Critical couplings of the Gaussian shell of radius 4, from Birman–Schwinger traces

In the continuum in three dimensions, H = −∇² − g v(r) (ħ = 1, mass ½), with v(r) = e^(−(r − 4)²). Bound states with ℓ = 0 appear at couplings g₁ < g₂ < …. Bound the first two from the sums Tₙ = Σⱼ gⱼ⁻ⁿ, then repeat for ℓ = 1 and for ℓ = 2.

Bounds are rounded outwards (lower ones down, upper ones up). Percentages come from the printed numbers.

At zero energy the radial function is f, with f″ + 2f′/r = −g v f and f(0) = 1. It decays when the Jost function D(g) = f(∞) vanishes. Expanding f = Σ(−g)ⁿfₙ gives f₀ = 1 and fₙ₊₁(r) = ∫₀^r s v(s) [1 − s/r] fₙ(s) ds, and these nested integrals were enclosed with piecewise Taylor polynomials in 0.3 s. With D = Σ(−g)ⁿdₙ:

d₁ = ∫ r v dr ≈ 7.089815
d₂ ≈ 4.227858, d₃ ≈ 0.9361906, d₄ ≈ 0.1082902

Decimals are shown rounded, and later steps use unrounded values. D is the determinant Π(1 − g/gⱼ) of a positive kernel, so T₁ = d₁, T₂ = d₁T₁ − 2d₂, and so on by Newton's identities:

T₂ ≈ 50.2654825 − 8.4557168 ≈ 41.809766
T₃ ≈ 296.42352 − 29.974736 + 2.8085718 ≈ 269.25736
T₄ ≈ 1908.9850 − 176.7658 + 6.6374 − 0.4332 ≈ 1738.4234

Positivity means Tₙ^(−1/n) < g₁ < Tₙ₋₁/Tₙ. By Bonferroni's inequalities, the first zero of D cut off at order n is a lower bound for odd n and an upper one for even n. A validated node count gives 0.154868015 < g₁ < 0.154868016, and brackets give each printed bound's relative error, from the middle of that interval.

n | Tₙ^(−1/n) | Tₙ₋₁/Tₙ | zero at order n
1 | 0.141 (9.0%) | none | 0.141 (9.0%)
2 | 0.15465 (0.14%) | 0.170 (9.8%) | 0.15546 (0.38%)
3 | 0.1548617 (0.0041%) | 0.15528 (0.27%) | 0.154857 (0.0071%)
4 | 0.15486779 (0.00015%) | 0.154886 (0.012%) | 0.15486814 (0.000080%)

Four traces also define a 2×2 Ritz problem, (T₁ − gT₂)(T₃ − gT₄) = (T₂ − gT₃)², or g² − 5.815848g + 0.8767428 = 0. Its roots G₁ ≈ 0.15487491 and G₂ ≈ 5.6610 give g₁ ≤ 0.1548750, 2.6 times closer than T₃/T₄, and g₂ ≤ 5.67. Taking G₂⁻⁴ ≈ 0.000974 out of T₄ gives g₁ ≥ 0.15486781, barely above 0.15486779. Taking G₁⁻² ≈ 41.6906 out of T₂ gives g₂ ≥ 2.89, which is 8.9% below the node count's g₂ ≈ 3.1719.

For ℓ = 1, the kernel is [1 − (s/r)³]/3:
d₁ = ∫ r v dr/3 ≈ 2.363272
d₂ ≈ 1.093364, d₃ ≈ 0.2106772, d₄ ≈ 0.02217258
T₂ ≈ 5.585054 − 2.186729 ≈ 3.398325
T₃ ≈ 8.031165865 − 2.583916920 + 0.632031547 ≈ 6.079280
T₄ ≈ 14.36699 − 3.715607 + 0.4978874 − 0.08869031 ≈ 11.06058
Then g² − 8.700809g + 4.475021 = 0, so 0.548349 ≤ g₁ ≤ 0.54896 and, from T₂, 3.53 ≤ g₂ ≤ 8.16.

For ℓ = 2, the kernel is [1 − (s/r)⁵]/5:
d₁ = ∫ r v dr/5 ≈ 1.417963
d₂ ≈ 0.5317310, d₃ ≈ 0.09014959, d₄ ≈ 0.008665348
T₂ ≈ 2.0106193 − 1.0634620 ≈ 0.9471573
T₃ ≈ 1.343034 − 0.7539749 + 0.2704488 ≈ 0.8595079
T₄ ≈ 1.2187505 − 0.5036329 + 0.1278288 − 0.0346614 ≈ 0.8082850
Then g² − 12.38029g + 11.99305 = 0, so 1.05467 ≤ g₁ ≤ 1.0594 and, from T₂, 4.22 ≤ g₂ ≤ 11.33.

In these two cases node counts give g₁ ≈ 0.548393 and 1.05516, and g₂ ≈ 4.0709 and 5.0844, so g₂/g₁ goes from 20.5 to 7.42 and 4.82. Bargmann's 1/T₁ now falls short of g₁ by 23% and 33%, and T₂^(−1/2) by 1.1% and 2.6%. Since 1.0594 < 2.89, the first ℓ = 2 level binds before the second ℓ = 0 level.